Certifying the spin gap of [10]annulene in the Hubbard model

The molecule is C₁₀H₁₀, with the SMILES C1=CC=CC=CC=CC=C1. Its 10 carbons, numbered in that order, have one π orbital each, and the 10 bonds are 1–2–…–10 and 1–10. The Hamiltonian is H = −t Σ hᵢⱼ + U Σ nᵢ↑nᵢ↓, where hᵢⱼ = Σσ (c†ᵢσ cⱼσ + h.c.) hops along a bond. Here t = 1 and U = 4, so energies are in units of t.

For 10 π electrons in this finite lattice model, E(S) is the lowest energy with total spin S. Which spin lies lowest, and by how much?

Bounds are rounded outwards (lower ones down, upper ones up). Gaps and percentages come from the rounded numbers.

The Hückel levels are ±2, ±1.618 (twice) and ±0.618 (twice), so 10 free electrons close a shell below a gap of 1.236. Atoms 1, 3, 5, 7 and 9 form one sublattice, against five in the other, so Lieb's theorem gives S = 0, but not the size of the gap. The table has the first four of the six possible spins.

S | multiplets | free electrons | E(S) ≤ (Lanczos vector)
0 | 19,404 | −12.94 | −5.834
1 | 29,700 | −11.71 | −5.434
2 | 12,375 | −10.47 | −4.563
3 | 1,925 | −7.24 | −3.214

The trial states suggest Δ = E(1) − E(0) ≈ 0.400, but a positive lower bound on Δ needs a lower bound on E(1) above −5.834. We minimize ⟨H⟩ over moments for which ⟨A†B⟩ is a positive semidefinite matrix, and verify the dual solution in interval arithmetic. The sector enters as ⟨A†Z⟩ = 0 for Z = Σnᵢ − 10 and the total Sᶻ − S and S⁺, which annihilate a multiplet's top state. Moments are averaged over particle–hole conjugation and the 20 permutations of the atoms that preserve H. Rung 0 draws A and B from 1, cᵢσ, nᵢ, nᵢ↑nᵢ↓, cᵢ↑cᵢ↓ and the spins Sᵢ, and each later rung adds a family, all together with adjoints, spin-rotated images and i ↔ j.

rung | added | moments | seconds | E(0) ≥ | E(1) ≥ | Δ ≥ | Δ ≤
0 | – | 24 and 37 | 0.2 | −12.945 | −11.709 | −5.875 | 7.511
1 | nᵢ↓cᵢ↑ on the 10 atoms | 29 and 47 | 0.2 | −6.783 | −6.316 | −0.482 | 1.349
2 | Sᶻᵢcⱼ↑ + S⁻ᵢcⱼ↓ on the 10 bonds | 44 and 78 | 0.3 | −6.310 | −5.859 | −0.025 | 0.876
3 | Sᶻᵢcₖ↑ + S⁻ᵢcₖ↓ on the 10 pairs i, k two bonds apart | 68 and 126 | 0.4 | −6.176 | −5.764 | 0.070 | 0.742
4 | nᵢcⱼ↑ on the 10 bonds | 96 and 184 | 0.8 | −6.160 | −5.742 | 0.092 | 0.726
5 | c†ᵢσ cⱼσ′ and cᵢσ cⱼσ′ on the 10 bonds | 124 and 236 | 1.3 | −6.150 | −5.738 | 0.096 | 0.716
6 | c†ⱼ↓cᵢ↑cᵢ↓ on the 10 bonds | 158 and 306 | 2.0 | −6.072 | −5.672 | 0.162 | 0.638
7 | the spin-½ parts of c†cc, one factor per atom, on the 10 connected triples | 293 and 589 | 10 | −6.000 | −5.594 | 0.240 | 0.566

Rung 3 is the first to prove Δ > 0, and the last bracket is 82% as wide as the expected gap. For the other spins, rung 1 without the condition on S⁺ gives E(S) ≥ −5.317 for all S ≥ 2. So the ground state is a singlet, and these bounds put every other spin at least 0.240 higher. The differences of each rung's two lower bounds, 0.467, 0.451, 0.412, 0.418, 0.412, 0.400 and 0.406 from rung 1 on, are only estimates. At rung 7, a rotation-invariant mixture with only ⟨S²⟩ ≥ 2 has 293 moments and gives E(1) ≥ −5.941, a loss of 0.347. Keeping Sᶻ = 1 but dropping the condition on S⁺ gives −5.594, with no loss at these digits.

Some uncertified moments at rung 7, beside the symmetry-averaged trial states', are:

moment | S = 0, optimum | S = 0, trial | S = 1, optimum | S = 1, trial
⟨Sᶻ₁⟩ | 0.000 | 0.000 | 0.100 | 0.100
⟨h₁₂⟩ | 1.006 | 1.000 | 0.928 | 0.915
electrons per orbital at −1.618 | 1.807 | 1.802 | 1.786 | 1.769
electrons per orbital at −0.618 | 1.606 | 1.592 | 1.375 | 1.367
electrons per orbital at 0.618 | 0.394 | 0.408 | 0.625 | 0.633
electrons per orbital at 1.618 | 0.193 | 0.198 | 0.214 | 0.231

For other values of U the first rungs give these lower bounds on Δ.

U | E(0) ≤ | E(1) ≤ | difference | rung 1 | rung 2 | rung 3 | rung 4 | rung 5 | rung 6 | rung 7
1 | −10.614 | −9.598 | 1.016 | 0.665 | 0.857 | 0.863 | 0.869 | 0.872 | 0.886 | 0.946
2 | −8.638 | −7.869 | 0.769 | 0.151 | 0.489 | 0.516 | 0.530 | 0.536 | 0.565 | 0.641
8 | −3.314 | −3.115 | 0.199 | −0.587 | −0.208 | −0.056 | −0.046 | −0.045 | 0.002 | 0.044
16 | −1.727 | −1.623 | 0.104 | −0.339 | −0.153 | −0.028 | −0.026 | −0.025 | −0.013 | 0.002